A particle in a wavy disc with the harmonics 1, 5 and 6

A hard wall follows (1.5ρ cos t, ρ sin t), with ρ = 1 + 0.15 cos t + 0.05 cos 5t + 0.05 cos 6t. Bound the lowest eigenvalue λ of the continuum −∇² inside.

Bounds, including those on the sums u and v, are rounded outwards (lower ones down, upper ones up). Percentages come from the printed bounds.

The area is 1.520625π, so Faber–Krahn gives λ ≥ 3.803. In polar coordinates, these two sums solve −∇²ψ = k²ψ exactly, for k = 2 and 2.09:

u = J₀(2r) + 0.34 J₁(2r) cos θ + 0.65 J₂(2r) cos 2θ − 0.1 J₃(2r) cos 3θ − 0.86 J₄(2r) cos 4θ + 2.5 J₅(2r) cos 5θ + 10 J₆(2r) cos 6θ
v = J₀(2.09r) + 0.35 J₁(2.09r) cos θ + 0.6 J₂(2.09r) cos 2θ − 0.14 J₃(2.09r) cos 3θ − 0.88 J₄(2.09r) cos 4θ + 2.3 J₅(2.09r) cos 5θ + 4.4 J₆(2.09r) cos 6θ

Along the part of the wall that symmetry doesn't repeat, with each term rounded to four decimals and left out if that gives zero:

t | r, θ | u on the wall | v on the wall
0° | 1.875, 0.0° | −0.4014 + 0.0113 + 0.2724 − 0.0414 − 0.2090 + 0.2615 + 0.3590 = 0.2524 | −0.4012 − 0.0121 + 0.2301 − 0.0597 − 0.2366 + 0.2825 + 0.1958 = −0.0012
15° | 1.704, 10.1° | −0.3658 + 0.0588 + 0.2859 − 0.0323 − 0.1245 + 0.1149 + 0.1085 = 0.0455 | −0.3878 + 0.0384 + 0.2535 − 0.0476 − 0.1431 + 0.1255 + 0.0597 = −0.1014
30° | 1.443, 21.1° | −0.2189 + 0.1207 + 0.2327 − 0.0130 − 0.0102 − 0.0240 − 0.0548 = 0.0325 | −0.2653 + 0.1088 + 0.2165 − 0.0197 − 0.0119 − 0.0266 − 0.0305 = −0.0287
45° | 1.365, 33.7° | −0.1555 + 0.1223 + 0.1181 + 0.0050 + 0.0596 − 0.0704 − 0.0634 = 0.0157 | −0.2061 + 0.1141 + 0.1110 + 0.0076 + 0.0701 − 0.0783 − 0.0354 = −0.0170
60° | 1.317, 49.1° | −0.1131 + 0.1026 − 0.0430 + 0.0204 + 0.0724 − 0.0255 + 0.0235 = 0.0373 | −0.1657 + 0.0973 − 0.0406 + 0.0311 + 0.0854 − 0.0284 + 0.0132 = −0.0077
75° | 1.132, 68.1° | 0.0754 + 0.0693 − 0.1911 + 0.0158 − 0.0019 + 0.0294 + 0.0160 = 0.0129 | 0.0207 + 0.0688 − 0.1842 + 0.0245 − 0.0023 + 0.0330 + 0.0090 = −0.0305
90° | 0.950, 90.0° | 0.2818 − 0.2145 − 0.0243 − 0.0090 = 0.0340 | 0.2323 − 0.2097 − 0.0291 − 0.0051 = −0.0116
105° | 0.950, 111.9° | 0.2814 − 0.0737 − 0.1549 − 0.0103 − 0.0010 − 0.0131 + 0.0059 = 0.0343 | 0.2319 − 0.0754 − 0.1515 − 0.0162 − 0.0012 − 0.0148 + 0.0034 = −0.0238
120° | 1.088, 130.9° | 0.1233 − 0.1245 − 0.0363 − 0.0133 + 0.0379 + 0.0108 + 0.0081 = 0.0060 | 0.0693 − 0.1247 − 0.0351 − 0.0207 + 0.0452 + 0.0121 + 0.0046 = −0.0493
135° | 1.185, 146.3° | 0.0186 − 0.1490 + 0.1065 − 0.0037 + 0.0373 + 0.0375 − 0.0290 = 0.0182 | −0.0363 − 0.1465 + 0.1021 − 0.0057 + 0.0443 + 0.0421 − 0.0163 = −0.0163
150° | 1.202, 158.9° | 0.0006 − 0.1648 + 0.2081 + 0.0090 − 0.0056 + 0.0108 − 0.0201 = 0.0380 | −0.0542 − 0.1614 + 0.1993 + 0.0138 − 0.0067 + 0.0121 − 0.0113 = −0.0084
165° | 1.240, 169.9° | −0.0379 − 0.1681 + 0.2702 + 0.0183 − 0.0469 − 0.0298 + 0.0197 = 0.0255 | −0.0924 − 0.1631 + 0.2577 + 0.0282 − 0.0555 − 0.0333 + 0.0110 = −0.0474
180° | 1.275, 180.0° | −0.0729 − 0.1647 + 0.2943 + 0.0226 − 0.0678 − 0.0532 + 0.0471 = 0.0054 | −0.1267 − 0.1583 + 0.2797 + 0.0346 − 0.0801 − 0.0595 + 0.0264 = −0.0839

A fine grid with a bound on the second derivative proves u ≥ 0.0052 and v ≤ −0.0011 on the whole wall. As v(0) = 1, a nodal domain of v lies inside, so λ ≤ 2.09² = 4.3681. If u were negative somewhere inside, that nodal domain would have the level 2², and so by Faber–Krahn an area of at least 1.445π. For r ≤ 0.3, |Jₘ(x)| ≤ (x/2)ᵐ/m! gives u ≥ J₀(0.6) − 0.133 > 0. The remaining area 1.430625π is too small. So u is positive, and by Barta λ ≥ 2² = 4. Linear programs for the coefficients, which must leave a margin for the gaps in the grid, give:

highest order | lower | upper | gap/upper | time
0 | 1.64 | none found | – | 0.2 s
1 | 2.25 | 6.41 | 65% | 0.4 s
2 | 3.57 | 4.69 | 24% | 0.4 s
4 | 3.58 | 4.64 | 23% | 0.8 s
7 | 4.07 | 4.29 | 5.1% | 0.9 s
11 | 4.134 | 4.230 | 2.3% | 1.2 s
17 | 4.149 | 4.214 | 1.5% | 1.7 s

The best lower bound, 4.149, beats Faber–Krahn by 9.1%.